A lower bound from overlapping impurity models for a 15-site piece of the square lattice in the Hubbard model

The sites, with one orbital each, lie on a square grid:

                 1
 2   3       4   5
 6   7   8   9  10  11
        12  13  14  15

The 19 nearest-neighbour bonds are 2–3, 4–5, 6–7–8–9–10–11, 12–13–14–15, 1–5, 2–6, 3–7, 4–9, 5–10, 8–12, 9–13, 10–14 and 11–15. The Hamiltonian is H = −t Σ hᵢⱼ + U Σ nᵢ↑nᵢ↓, where hᵢⱼ = Σσ (c†ᵢσ cⱼσ + h.c.) hops along a bond. Here t = 1 and U = 4, so energies are in units of t.

We bound E₀, the lowest energy of this finite lattice model with 15 electrons, by writing H as small impurity models plus free electrons.

Bounds are rounded outwards (lower ones down, upper ones up). Gaps and their percentages come from the printed numbers.

The one-electron levels are ±2.901, ±2.185, ±1.642, ±1.554, ±0.658, ±0.514 and 0 (three times), so 15 free electrons leave an open shell, with three in the three orbitals at 0. The best determinant found gives −8.157 and a matrix-product state of bond dimension 320 gives E₀ ≤ −9.319. The difference, 1.162, serves as the correlation energy.

Let P be the spin-summed density matrix of free electrons at a temperature τ. For τ = 0.7, the best of seven tried for single sites, the chemical potential is 0.00 and the occupations, each rounded from its full value, are 1.97, 1.92, 1.83, 1.80, 1.44, 1.35, 1.00 (×3), 0.65, 0.56, 0.20, 0.17, 0.08 and 0.03. In P, site i is tied to just one other orbital, its bath fᵢ ∝ Σ Pᵢⱼcⱼ over j ≠ i. Since 4n↑n↓ = 2(n − 1)² + 2(n − 1), we take from H, for each site, the two-orbital piece 2(nᵢ − 1)² − vΣσ(c†ᵢσfᵢσ + h.c.), with fᵢ normalized. What remains has no interaction, and the lowest energies of all the parts add up to a lower bound, although the fᵢ overlap. A piece's lowest energy is 1 − √(1 + 4v²). Below, fᵢ is row i of 100P, rounded and without its smallest entries, for the first of the equivalent sites; v is tuned; and the slack is the piece's mean in the symmetry-averaged trial state less its bound.

sites | fᵢ ∝ | v | energy ≥ | slack
1 | 52c₅ − 9c₉ − 4c₁₁ + 3c₁₂ | 0.3 | −0.1662 | 0.068
2 | 46c₃ + 46c₆ − 9c₈ | 0.49 | −0.4002 | 0.118
3, 6 | 46c₂ + 41c₇ − 4c₁₂ − 3c₉ | 0.47 | −0.3725 | 0.140
4 | 43c₅ + 42c₉ − 9c₁₄ − 7c₁₂ − 6c₁₁ − 3c₇ | 0.5 | −0.4143 | 0.156
5 | 52c₁ + 43c₄ + 37c₁₀ − 8c₁₃ − 6c₁₅ − 5c₈ | 0.79 | −0.8699 | 0.145
7 | 44c₈ + 41c₃ + 41c₆ − 8c₁₃ − 3c₄ | 0.55 | −0.4867 | 0.159
8 | 44c₇ + 43c₁₂ + 37c₉ − 10c₁₄ − 9c₂ − 5c₅ | 0.6 | −0.5621 | 0.157
9 | 42c₄ + 37c₈ + 34c₁₃ + 33c₁₀ − 10c₁₅ − 9c₁ − 3c₃ − 3c₆ | 0.62 | −0.5930 | 0.180
10 | 41c₁₁ + 37c₅ + 34c₁₄ + 33c₉ − 9c₁₂ | 0.55 | −0.4867 | 0.205
11 | 47c₁₅ + 41c₁₀ − 11c₁₃ − 6c₄ − 4c₁ | 0.47 | −0.3725 | 0.119
12 | 44c₁₃ + 43c₈ − 9c₁₀ − 7c₄ − 4c₃ − 4c₆ + 3c₁ | 0.49 | −0.4002 | 0.139
13 | 44c₁₂ + 43c₁₄ + 34c₉ − 11c₁₁ − 8c₅ − 8c₇ | 0.51 | −0.4285 | 0.148
14 | 43c₁₃ + 43c₁₅ + 34c₁₀ − 10c₈ − 9c₄ | 0.52 | −0.4428 | 0.156
15 | 47c₁₁ + 43c₁₄ − 10c₉ − 6c₅ | 0.5 | −0.4143 | 0.136

The 15 pieces add up to at least −6.7824. H's one-body matrix less theirs has eigenvalues e = ±1.3700, ±0.7753, ±0.3781, ±0.2530, ±0.0314, ±0.0022, ±0.0003 and 0, and the remainder is Σ e(n − 1) over those orbitals. With 15 electrons Σ e(n − 1) is at least −5.621, so E₀ ≥ −5.621 − 6.7824 = −12.4034. The 15 pieces' slacks add up to 2.166, which is 70% of the 3.0844 between this and the upper bound.

With P unrounded, τ sets how far the baths reach. A piece can also be a bond with its baths (orthogonalized to it and each other), any one-body terms and tuned shares of U. Each bound is found and verified in about 0.2 s for sites and 2.3 s for bonds, and gaps are shares of the correlation energy.

τ | neighbours' share of Σ Pᵢⱼ², i ≠ j | E₀ ≥ from 15 sites | gap | E₀ ≥ from 19 bonds | gap
0.1 | 84% | −13.479 | 358% | −11.592 | 196%
0.2 | 87% | −13.262 | 339% | −11.446 | 183%
0.3 | 90% | −12.939 | 312% | −11.209 | 163%
0.5 | 95% | −12.483 | 272% | −10.836 | 131%
0.7 | 97% | −12.312 | 258% | −10.616 | 112%
1 | 99% | −12.316 | 258% | −10.451 | 97%
2 | 99.8% | −12.612 | 283% | −10.557 | 107%

Without baths, the bounds and gaps are −18.910 (825%) for sites, −16.274 (599%) for bonds and −13.842 (389%) for triples. At best, −10.451 ≤ E₀ ≤ −9.319. At other U, the best of those temperatures give:

U | best determinant | E₀ ≤ | τ | E₀ ≥ from sites | gap | τ | E₀ ≥ from bonds | gap
0.5 | −17.175 | −17.228 | 0.1 | −17.757 | 998% | 0.2 | −17.537 | 583%
1 | −15.474 | −15.701 | 0.2 | −16.726 | 452% | 0.3 | −16.279 | 255%
2 | −12.345 | −13.062 | 0.3 | −15.036 | 275% | 0.7 | −13.967 | 126%
8 | −4.551 | −5.613 | 2 | −8.345 | 257% | 2 | −6.481 | 82%